A particle in a wavy disc with the harmonics 1, 3 and 6

A hard wall follows (0.8ρ cos t, ρ sin t), with ρ = 1 + 0.15 cos t + 0.1 cos 3t − 0.05 cos 6t. Bound the lowest eigenvalue λ of the continuum −∇² inside.

Bounds, including those on the sums u and v, are rounded outwards (lower ones down, upper ones up). Percentages come from the printed bounds.

The area is 0.814π, so Faber–Krahn gives λ ≥ 7.104. In polar coordinates, these two sums solve −∇²ψ = k²ψ exactly, for k = 2.68 and 2.83:

u = J₀(2.68r) + 0.44 J₁(2.68r) cos θ − 0.38 J₂(2.68r) cos 2θ + 0.69 J₃(2.68r) cos 3θ − J₄(2.68r) cos 4θ + 2.5 J₅(2.68r) cos 5θ − 23 J₆(2.68r) cos 6θ + 47 J₇(2.68r) cos 7θ
v = J₀(2.83r) + 0.54 J₁(2.83r) cos θ − 0.35 J₂(2.83r) cos 2θ + 0.75 J₃(2.83r) cos 3θ − 1.1 J₄(2.83r) cos 4θ + 1.6 J₅(2.83r) cos 5θ − 15 J₆(2.83r) cos 6θ + 29 J₇(2.83r) cos 7θ

Along the part of the wall that symmetry doesn't repeat, with each term rounded to three decimals and left out if that gives zero:

t | r, θ | u on the wall | v on the wall
0° | 0.960, 0.0° | −0.084 + 0.210 − 0.173 + 0.159 − 0.081 + 0.055 − 0.114 + 0.044 = 0.016 | −0.150 + 0.236 − 0.165 + 0.193 − 0.107 + 0.045 − 0.100 + 0.039 = −0.009
15° | 0.991, 18.5° | −0.122 + 0.190 − 0.141 + 0.096 − 0.025 − 0.003 + 0.049 − 0.035 = 0.009 | −0.186 + 0.209 − 0.134 + 0.116 − 0.032 − 0.002 + 0.043 − 0.030 = −0.016
30° | 1.008, 35.8° | −0.143 + 0.157 − 0.056 − 0.053 + 0.076 − 0.069 + 0.122 − 0.020 = 0.014 | −0.206 + 0.172 − 0.053 − 0.064 + 0.100 − 0.056 + 0.107 − 0.018 = −0.018
45° | 0.938, 51.3° | −0.055 + 0.136 + 0.037 − 0.136 + 0.068 − 0.011 − 0.062 + 0.038 = 0.015 | −0.121 + 0.154 + 0.036 − 0.165 + 0.089 − 0.009 − 0.054 + 0.033 = −0.037
60° | 0.882, 65.2° | 0.021 + 0.097 + 0.105 − 0.127 + 0.010 + 0.032 − 0.061 − 0.003 = 0.074 | −0.047 + 0.113 + 0.101 − 0.156 + 0.013 + 0.026 − 0.054 − 0.003 = −0.007
75° | 0.956, 77.9° | −0.079 + 0.044 + 0.158 − 0.093 − 0.053 + 0.047 + 0.033 − 0.043 = 0.014 | −0.145 + 0.050 + 0.150 − 0.113 − 0.070 + 0.039 + 0.029 − 0.038 = −0.098
90° | 1.050, 90.0° | −0.191 + 0.182 − 0.108 + 0.186 = 0.069 | −0.250 + 0.170 − 0.141 + 0.162 = −0.059
105° | 1.019, 102.1° | −0.156 − 0.040 + 0.164 + 0.106 − 0.065 − 0.063 + 0.047 + 0.065 = 0.058 | −0.219 − 0.043 + 0.154 + 0.128 − 0.086 − 0.051 + 0.041 + 0.057 = −0.019
120° | 0.930, 114.8° | −0.045 − 0.092 + 0.110 + 0.143 + 0.012 − 0.040 − 0.082 + 0.004 = 0.010 | −0.112 − 0.105 + 0.105 + 0.174 + 0.015 − 0.033 − 0.072 + 0.004 = −0.024
135° | 0.874, 128.7° | 0.034 − 0.146 + 0.035 + 0.116 + 0.053 + 0.008 − 0.042 − 0.024 = 0.034 | −0.034 − 0.170 + 0.034 + 0.143 + 0.071 + 0.007 − 0.037 − 0.021 = −0.007
150° | 0.786, 144.2° | 0.163 − 0.203 − 0.045 + 0.030 + 0.033 + 0.022 + 0.031 + 0.004 = 0.035 | 0.097 − 0.242 − 0.044 + 0.037 + 0.044 + 0.018 + 0.027 + 0.003 = −0.060
165° | 0.639, 161.5° | 0.390 − 0.241 − 0.086 − 0.034 − 0.005 + 0.004 + 0.002 = 0.030 | 0.335 − 0.298 − 0.086 − 0.042 − 0.007 + 0.004 + 0.002 = −0.092
180° | 0.560, 180.0° | 0.511 − 0.246 − 0.088 − 0.042 − 0.012 − 0.005 − 0.005 − 0.001 = 0.112 | 0.464 − 0.307 − 0.089 − 0.053 − 0.016 − 0.004 − 0.005 − 0.001 = −0.011

A fine grid with a bound on the second derivative proves u ≥ 0.0036 and v ≤ −0.0045 on the whole wall. As v(0) = 1, a nodal domain of v lies inside, so λ ≤ 2.83² = 8.0089. If u were negative somewhere inside, that nodal domain would have the level 2.68², and so by Faber–Krahn an area of at least 0.8051π. For r ≤ 0.15, |Jₘ(x)| ≤ (x/2)ᵐ/m! gives u ≥ J₀(0.402) − 0.098 > 0. The remaining area 0.7915π is too small. So u is positive, and by Barta λ ≥ 2.68² = 7.1824. Linear programs for the coefficients, which must leave a margin for the gaps in the grid, give:

highest order | lower | upper | gap/upper | time
0 | 5.1 | 18.5 | 72% | 0.2 s
1 | 5.21 | 9.42 | 45% | 0.4 s
2 | 6.39 | 9.33 | 32% | 0.3 s
4 | 6.63 | 8.42 | 21% | 0.4 s
7 | 7.27 | 7.91 | 8.1% | 0.7 s
11 | 7.39 | 7.79 | 5.1% | 1.0 s
17 | 7.49 | 7.68 | 2.5% | 1.5 s

The best lower bound, 7.49, beats Faber–Krahn by 5.4%.